Local-energy lower bounds in the M = 0⁺ sector of charges −2, −3, +4 with masses 4, 1, 6 in a plane

Particles 1, 2 and 3 have charges −2, −3, +4 and masses 4, 1, 6, and move in a continuous plane, with 1/r potentials. With ħ = 1,
H = p₁²/8 + p₂²/2 + p₃²/12 − 8/r₁ − 12/r₂ + 6/r₁₂,
where r₁ and r₂ are measured from particle 3 and p₃ = −p₁ − p₂.
The M = 0⁺ sector has angular momentum 0 and even parity under reflection. Its continuum starts at E∞ = −307.2, the 1s energy of the pair (1, 3), whose reduced mass is 2.4. Bound the bottom E₁ of its spectrum from below without knowing any higher level, with gaps relative to the binding energy B = E∞ − E₁.

Bounds and the final range are rounded outwards (lower ends down, upper ends up). Gaps come from the printed numbers.

Barta's inequality. Take φ = exp(−S), which needn't be normalizable. Writing ψ = φf gives ⟨H⟩ = ∫ |φ|² Σᵢ|∇ᵢf|²/(2mᵢ) + ⟨Hφ/φ⟩, so E₁ is at least the infimum of the local energy Hφ/φ = V + Σᵢ(ΔᵢS − |∇ᵢS|²)/(2mᵢ). The poles of the potential V cancel if S's slope in each distance is exactly that pair's reduced mass times its attraction, divided by ½ (in a plane), here 2.4 × 8/0.5, (6/7) × 12/0.5 and −0.8 × 6/0.5. That gives S₀ ≈ 38.4r₁ + 20.5714r₂ − 9.6r₁₂ and, with θᵢ the angle at particle i,
Hφ/φ ≈ −611.7 + 92.2 cos θ₁ + 197.5 cos θ₂ − 131.7 cos θ₃.
This is least on a straight line, since a stationary triangle would need all three cosines' coefficients to share a strict sign. With particle 1, 2 or 3 in the middle it is −638.1, −848.7 or −190.3, so E₁ ≥ −849. Dropping the repulsion and p₃² gives −800, which is better. From above, 140 Hylleraas terms give E₁ ≤ −396.27, which sets the scale B ≈ 89.07.

Cubic corrections. Take S = S₀ + P/(ℓ² + r₁² + r₂²) with ℓ = 0.1, where the cubic P leaves those slopes unchanged wherever two particles meet. Hφ/φ is concave in P, so the best P solves a convex problem. Its terms were dropped one at a time, always the one least missed on a sample of triangles. The table admits them in the reverse order, and gives the best bound so far:
term added | E₁ ≥ | gap/B
r₁₂² | −849 | 5.1
r₁(r₂² − r₁₂²) | −694 | 3.3
r₂³ | −625 | 2.6
r₁³ | −613 | 2.4
r₁₂³ | −596 | 2.2
r₂(r₁² − r₁₂²) | −575 | 2.0
[r₁r₂(r₁ + r₂ − r₁₂) + r₁₂(r₁² + r₂²)/2] | −555 | 1.8
r₁₂(r₁² − r₂²) | −554 | 1.8
r₂² | −547 | 1.7
r₁² | −546 | 1.7
With all the terms, ℓ = 0.01 gives −630, ℓ = 0.03 gives −580 and ℓ = 0.06 gives −554.

Certificates. Clearing denominators turns Hφ/φ − E into a polynomial of degree 11, and its Bernstein coefficients are checked to be nonnegative on boxes of size and shape that cover all triangles, however large. With P's coefficients rounded, which can cost a little,
P = 0.62r₁₂² − 8.3r₁(r₂² − r₁₂²) proves E₁ ≥ −696;
P = r₁₂² − 5.5r₂³ − 4.2r₁(r₂² − r₁₂²) proves E₁ ≥ −630;
P = 1.26r₁₂² − 23.2r₁³ − 12.7r₂³ − 10.1r₁₂³ − 12.8r₁(r₂² − r₁₂²) − 12.8r₂(r₁² − r₁₂²) + 2.08r₁₂(r₁² − r₂²) + 11.6[r₁r₂(r₁ + r₂ − r₁₂) + r₁₂(r₁² + r₂²)/2] proves E₁ ≥ −554. On a few triangles, the local energy of S₀ compares as follows with that for the last P, whose three parts use the unrounded slopes:
r₁, r₂, r₁₂ | Hφ/φ for S₀ | S's three slopes | V | terms linear in S | quadratic term | Hφ/φ
0.03, 0.06, 0.03 | −638 | 34.3, 12.7, −1.53 | −266.7 | 318.5 | −406.8 | −355.0
0.03, 0.06, 0.06 | −449 | 34.9, 12.7, 2.81 | −366.67 | 300.25 | −408.01 | −474.43
0.03, 0.15, 0.18 | −190 | 40.0, 5.98, 0.577 | −313 | 269 | −323 | −367
0.06, 0.03, 0.03 | −849 | 24.7, 18.4, −0.753 | −333 | 464 | −409 | −278
0.06, 0.09, 0.12 | −343 | 30.5, 9.08, 5.27 | −217 | 47 | −318 | −488
0.09, 0.12, 0.15 | −398 | 26.7, 8.04, 5.62 | −149 | 9 | −264 | −404
0.15, 0.06, 0.12 | −674 | 12.7, 19.3, 6.95 | −203.3 | 216.5 | −286.4 | −273.2
0.18, 0.24, 0.3 | −398 | 26.4, 8.66, 2.63 | −74 | −9 | −222 | −305

What holds the cubic bound down at ℓ = 0.1. The dual optimum (uncertified) is a distribution over the triangles where Hφ/φ is least. Each row merges nearby triangles and shows the heaviest:
weight | r₁, r₂, r₁₂
40% | 0.0512, 0.0585, 0.0984
22% | 0.0167, 0.0167, ≈ 0 (flat)
19% | ≈ 0, 0.0518, 0.0518 (flat)
10% | infinitely large, as 1.00 : 1.00 : ≈ 0 (flat)
5% | infinitely large, as 1.00 : ≈ 0 : 1.00 (flat)
4% | 0.0441, ≈ 0, 0.0441 (flat)
< 1% | all others

Higher degrees. Take S = S₀ + P/(ℓ² + r₁² + r₂²)ⁿ, with P of degree 2n + 1 and ℓ from a coarse scan:
n | coefficients | ℓ | E₁ ≥ | gap/B | seconds
1 | 10 | 0.1 | −546 | 1.7 | 0.9
2 | 40 | 0.06 | −421.2 | 0.28 | 4
3 | 98 | 0.04 | −401.02 | 0.053 | 30
So −401.02 ≤ E₁ ≤ −396.27. The binding energy lies between 89.07 and 93.82.